Pairing of 13 active neutrons in the orbits above ¹³²Sn: quasi-spin bounds

Above a frozen core, the model keeps four levels (f7/2, p3/2, p1/2, h9/2) at ε = 0, 0.9, 1.4, 1.6 MeV, with room for 4, 2, 1, 5 time-reversed pairs. Of the 13 neutrons, one in f7/2 stays unpaired (seniority 1), and its fixed energy 0 is left out. With p_j pairs in level j, and S₊ = Σ S_j₊ creating a pair in any state,
H = 1.8 p₂ + 2.8 p₃ + 3.2 p₄ − G S₊S₋, G = 0.08 MeV.
Bound the lowest energy E in this sector.

Bounds are rounded outwards (lower ones down, upper ones up), and the terms that go into them to the safe side. Gaps come from the printed numbers, unless stated otherwise.

Blocking leaves Ω = 3, 2, 1, 5 places for 6 pairs. The levels are quasi-spins 3/2, 1, 1/2, 5/2, with S_j₊S_j₋ = p_j(Ω_j − p_j + 1). The Fermi sea p = (3, 2, 1, 0) gives E ≤ 6.4 − 0.08·(3·1 + 2·1 + 1·1) = 5.92. The total quasi-spin is ≤ 11/2, so its Casimir gives S₊S₋ ≤ 6·6 = 36 and E ≥ 6.4 − 0.08·36 = 3.52. The state φ that attains 36 fills each level to 6/11, and has energy (6/11)·22.4 − 2.88 ≤ 9.339.

Schur complement. The state φ draws 6 of 11 places without replacement, so its energy variance is (6·5/10)·[65.52/11 − (22.4/11)²] ≤ 5.4288. Orthogonal to φ the quasi-spin is ≤ 9/2, so S₊S₋ ≤ 5·5 and H ≥ 6.4 − 0.08·25 = 4.4. With φ's energy rounded down, the lower root of (9.3381 − E)(4.4 − E) = 5.4288 gives E ≥ 3.474.

Pair vibrations (RPA). Close the lowest two levels, with five pairs and energy 3.6. Let b = S_j₋/√Ω_j above and S_j₊/√Ω_j below. Then b†b is at most the number of excitations and [b, b†] ≤ 1, so Bogoliubov's sum of squares for true bosons, if stable, still bounds H from below. Give the bosons the coupling 0.072, and bound the other 0.008 of G by the Casimir. The modes solve
3/z + 2/(z − 1.8) + 1/(2.8 − z) + 5/(3.2 − z) = 1/0.072.
At z = 2.4552 the left side is at most 1.2219 + 3.0526 + 2.9003 + 6.7133 < 1/0.072, so this chemical potential is stable, and the roots below that are ≤ 0.2292 and 2.1114. Their shifts from the closed levels give the zero-point energy, and the extra pair counts at the chemical potential, so E ≥ 3.6 + 2.4552 − (0.2292 − 0) − (2.1114 − 1.8) − 0.008·36 ≥ 5.226.

Two-level pieces. Write H as a sum of three pieces, each with one step of the spectrum and a share of G, so that E is at least the sum of their minima. With q pairs above level k, a piece is tridiagonal in q, for two quasi-spins that Perron–Frobenius makes maximal.
k | piece | quasi-spins | q | lowest ≥
1 | 1.8 q − 0.0008 S₊S₋ | 3/2, 4 | 3 to 6 | 5.3831
2 | 1 q − 0.052 S₊S₋ | 5/2, 3 | 1 to 6 | 0.2268
3 | 0.4 q − 0.0272 S₊S₋ | 3, 5/2 | 0 to 5 | −0.2991
Piece 1 has diagonal (5.3832, 7.1808, 8.9816, 10.7856) and off-diagonal −0.0008·(√60, √80, √54). Shifted by −5.3831, its pivots are 0.000100, 1.41, 3.60, 5.4 > 0.
Piece 2 has diagonal (0.428, 1.064, 1.908, 2.96, 4.22, 5.688) and off-diagonal −0.052·(√50, √96, √108, √80, √30). Shifted by −0.2268, its pivots are 0.201, 0.165, 0.110, 0.0825, 1.37, 5.4 > 0.
Piece 3 has diagonal (−0.1632, −0.008, 0.256, 0.6288, 1.1104, 1.7008) and off-diagonal −0.0272·(√30, √80, √108, √96, √50). Shifted by 0.2991, its pivots are 0.136, 0.128, 0.0919, 0.0585, 0.195, 1.8 > 0.
Summing all three, E ≥ 5.310.

Barta. No off-diagonal element of H is positive, so E is at least the least local energy Hψ/ψ of any ψ > 0. With the amplitude Π x_j^p_j on each placement of the 6 pairs, Hψ/ψ = Σ 2ε_j p_j − G[6 + (Σ p_j/x_j)(Σ (Ω_j − p_j) x_j)]. For x = 1, 0.711, 0.337, 0.153, the five lowest of the 23 fillings p and the highest are
(3, 2, 0, 1): 6.8 − 0.08·(6 + 12.3489·0.949) ≥ 5.382
(3, 2, 1, 0): 6.4 − 0.08·(6 + 8.7803·0.765) ≥ 5.382
(3, 0, 0, 3): 9.6 − 0.08·(6 + 22.6079·2.065) ≥ 5.385
(1, 0, 0, 5): 16 − 0.08·(6 + 33.6798·3.759) ≥ 5.391
(3, 1, 0, 2): 8.2 − 0.08·(6 + 17.4784·1.507) ≥ 5.612
(0, 2, 1, 3): 16 − 0.08·(6 + 25.3882·3.306) ≥ 8.805
So E ≥ 5.382.

The projected BCS state (S₁₊ + 0.41 S₂₊ + 0.12 S₃₊ + 0.057 S₄₊)⁶|blocked⟩/6! has a squared norm of about 0.00101, the t⁶ coefficient of (1 + t)³ (1 + 0.1681 t)² (1 + 0.0144 t) (1 + 0.003249 t)⁵. It has ⟨p⟩ ≈ 2.97, 1.88, 0.502, 0.647 and, from unrounded values, Σ 2ε_j⟨p_j⟩ ≤ 6.86267 and ⟨S₊S₋⟩ ≥ 15.93515, so E ≤ 6.86267 − 0.08·15.93515 ≤ 5.5879. Barta's least and greatest local energies Hψ/ψ for a converged ψ > 0 (23 components, 10 ms) give 5.5830 ≤ E ≤ 5.5831, with ⟨p⟩ ≈ 2.97, 1.88, 0.521, 0.629. That upper bound is a gain of 0.3369 MeV on the sea, of which this projected state misses 1.4%.

The column G = 0.08 gives the gap from each lower bound above to 5.5831, as a share of that gain. The other two use their own gains, and retuned, unrounded bounds.
method | G = 0.02 | G = 0.08 | G = 0.32 | time
Casimir | 4895% | 612% | 84% | <1 ms
Schur | 10081% | 626% | 44% | <1 ms
bosons | 14% | 106% | 51% | 60 ms
two-level pieces | 327% | 81% | 6.4% | 40 ms
Barta | 163% | 60% | 8.0% | 20 ms